Contact forces on a line: energy bounds for ABCD with masses 2 : 3 : 4 : 1

Particles on a continuous line, at zero total momentum, have H = Σpᵢ²/2mᵢ − Σgᵢⱼ δ(xᵢ − xⱼ), with ħ = 1, masses m_A = 2, m_B = 3, m_C = 4 and m_D = 1, and couplings g_AB = 3, g_AC = −1, g_AD = 4, g_BC = 4, g_BD = 3 and g_CD = 3. Bound the bottom E of the spectrum of ABCD, and test its stability.

Bounds given as decimals are rounded outwards (lower ones down, upper ones up), and decimal values of ε down. Percentages come from the printed numbers.

Pairs. If the kinetic energy is shared out as Σaᵢⱼpᵢⱼ², with pᵢⱼ conjugate to xᵢ − xⱼ, each attractive pair contributes at least −g²/4a. With μ the reduced mass, the naive a = 1/(6μ) drops the pairs' overall motion, and Hall and Post's a = (mᵢ + mⱼ)/(2μΣm) does not. Their optimized version also mixes spectators' momenta into each pᵢⱼ (particles are numbered alphabetically). Percentages are gaps to the best upper bound, relative to its size.
The attractive pairs AB, AD, BC, BD and CD get a = (5/36, 1/4, 7/72, 2/9, 5/24) and E ≥ −81/5 − 16 − 288/7 − 81/8 − 54/5 = −5279/56 (131%), or a = (5/24, 9/40, 49/240, 4/15, 5/16) and E ≥ −54/5 − 160/9 − 960/49 − 135/16 − 36/5 ≥ −63.81 (57%). With p₁₂ = (p₁ − p₂)/2 − (16/57)p₃ − (7/57)p₄, p₁₄ = (p₁ − p₄)/2 + (9/160)p₂ + (1/40)p₃, p₂₃ = (p₂ − p₃)/2 + (1/12)p₁, p₂₄ = (p₂ − p₄)/2 + (23/132)p₁ + (3/11)p₃ and p₃₄ = (p₃ − p₄)/2 + (3/22)p₁ + (3/11)p₂, the shares can be a = (0.25796, 0.41055, 0.25026, 0.27347, 0.27949), rounded down, and E ≥ −50.73 (25%).

Orderings. Cut space into the orderings of the particles, and split each contact's g into shares y and y′ for the two orderings that meet there. In one ordering, give the particles numbers u that step up by y from left to right. Completing the squares |∂ᵢΨ + 2mᵢuᵢΨ|², with Σmu shifted to 0, absorbs those shares and leaves the energy ε = −2[Σmu² − (Σmu)²/Σm], so E ≥ min ε. One choice is y = g/2. Another is Barta's, 2mᵢuᵢ = −∂ᵢ ln ψ for ψ = exp(−Σκᵢⱼ|xᵢ − xⱼ|) with κ = μg, and then ε is ψ's local energy. Mirror images are counted together.
Here κ = 18/5 (AB), −4/3 (AC), 8/3 (AD), 48/7 (BC), 9/4 (BD) and 12/5 (CD).
ordering | ε for y = g/2 | 2mu from ψ | its ε
ABCD | −1021/20 | −74/15, −771/140, 328/105, 439/60 | −39.13
ABDC | −1269/20 | −74/15, −771/140, 151/60, 832/105 | −22.16
ACBD | −549/20 | −74/15, −1112/105, 1149/140, 439/60 | −4183/72
ACDB | −661/20 | −74/15, −1112/105, 169/60, 1779/140 | −50.99
ADBC | −1709/20 | −74/15, −119/60, −141/140, 832/105 | −16.07
ADCB | −305/4 | −74/15, −119/60, −608/105, 1779/140 | −39.16
BACD | −229/20 | −1779/140, 34/15, 328/105, 439/60 | −56.19
BADC | −1861/20 | −1779/140, 34/15, 151/60, 832/105 | −39.22
BCAD | −469/20 | −1779/140, 608/105, −2/5, 439/60 | −57.91
BDAC | −829/20 | −1779/140, −169/60, 38/5, 832/105 | −53.17
CABD | −309/20 | −832/105, −38/5, 1149/140, 439/60 | −60.29
CBAD | −1301/20 | −832/105, 141/140, −2/5, 439/60 | −34.83
Halving is limited by BADC, where u = (0, 3/2, 7/2, 5) and E ≥ −2[467/4 − (53/2)²/10] = −1861/20 (128%). Barta's choice is limited by CABD, and gives E ≥ −60.29 (48%).

Best shares. Maximizing min ε, with y + y′ ≥ g at each contact, is a convex problem, whose solution is rounded here. The last column compares its multipliers with the orderings' probabilities in the best one-term trial state, each rounded so that they add up to 1.
ordering | y | ε | probability
ABCD | 0.6, 1.73, 2.52 | −41.63 | 0.126 / 0.123
ABDC | 1.04, 1.98, 0.48 | −41.61 | 0.069 / 0.086
ACBD | −0.13, 2.27, 1.99 | −41.61 | 0.119 / 0.098
ACDB | −0.07, 2.15, 1.01 | −41.48 | 0.062 / 0.055
ADBC | 1, 1.02, 1.73 | −41.66 | 0.085 / 0.123
ADCB | 0.79, 0.85, 2.27 | −41.69 | 0.087 / 0.098
BACD | 2.4, −0.31, 2.88 | −41.65 | 0.074 / 0.065
BADC | 1.96, 1.27, 0.12 | −41.56 | 0.045 / 0.045
BCAD | 2.39, −0.69, 3.21 | −41.61 | 0.107 / 0.092
BDAC | 0.94, 2.73, −0.93 | −41.67 | 0.042 / 0.036
CABD | −0.87, 2.7, 2.06 | −41.72 | 0.078 / 0.064
CBAD | 1.61, 0.3, 3 | −41.59 | 0.106 / 0.115
So E ≥ −41.72, and with six decimals in y, E ≥ −41.63 (2.2%, 0.1 s).

Upper bounds. The state exp(−Σ c × gap between neighbours) is continuous if each rate c depends only on the two groups that the gap separates, and an ordering then has weight Π1/c, as does its mirror image.
Barta's ψ has c = 74/15 (A|BCD), 1779/140 (B|ACD), 832/105 (C|ABD), 439/60 (D|ABC), 877/84 (AB|CD), 326/21 (AC|BD) and 83/12 (AD|BC), and the weighted mean of its unrounded ε gives E ≤ −38.56. Rates (6.3, 12, 9.6, 6.7, 12, 15, 8.4) give −40.20, and a sum of six such terms gives −40.73 (9.5 s).

Result. The same method bounds the fragments, whose energies are the break-up thresholds. For the whole cluster, −41.63 ≤ E ≤ −40.73. The thresholds obey E(BCD) ≥ −25.80, E(BC) + E(AD) ≥ −19.05, E(ABD) ≥ −18.87 and E(ABC) ≥ −18.07, and the rest are no lower than the last, so ABCD is stable by at least 14.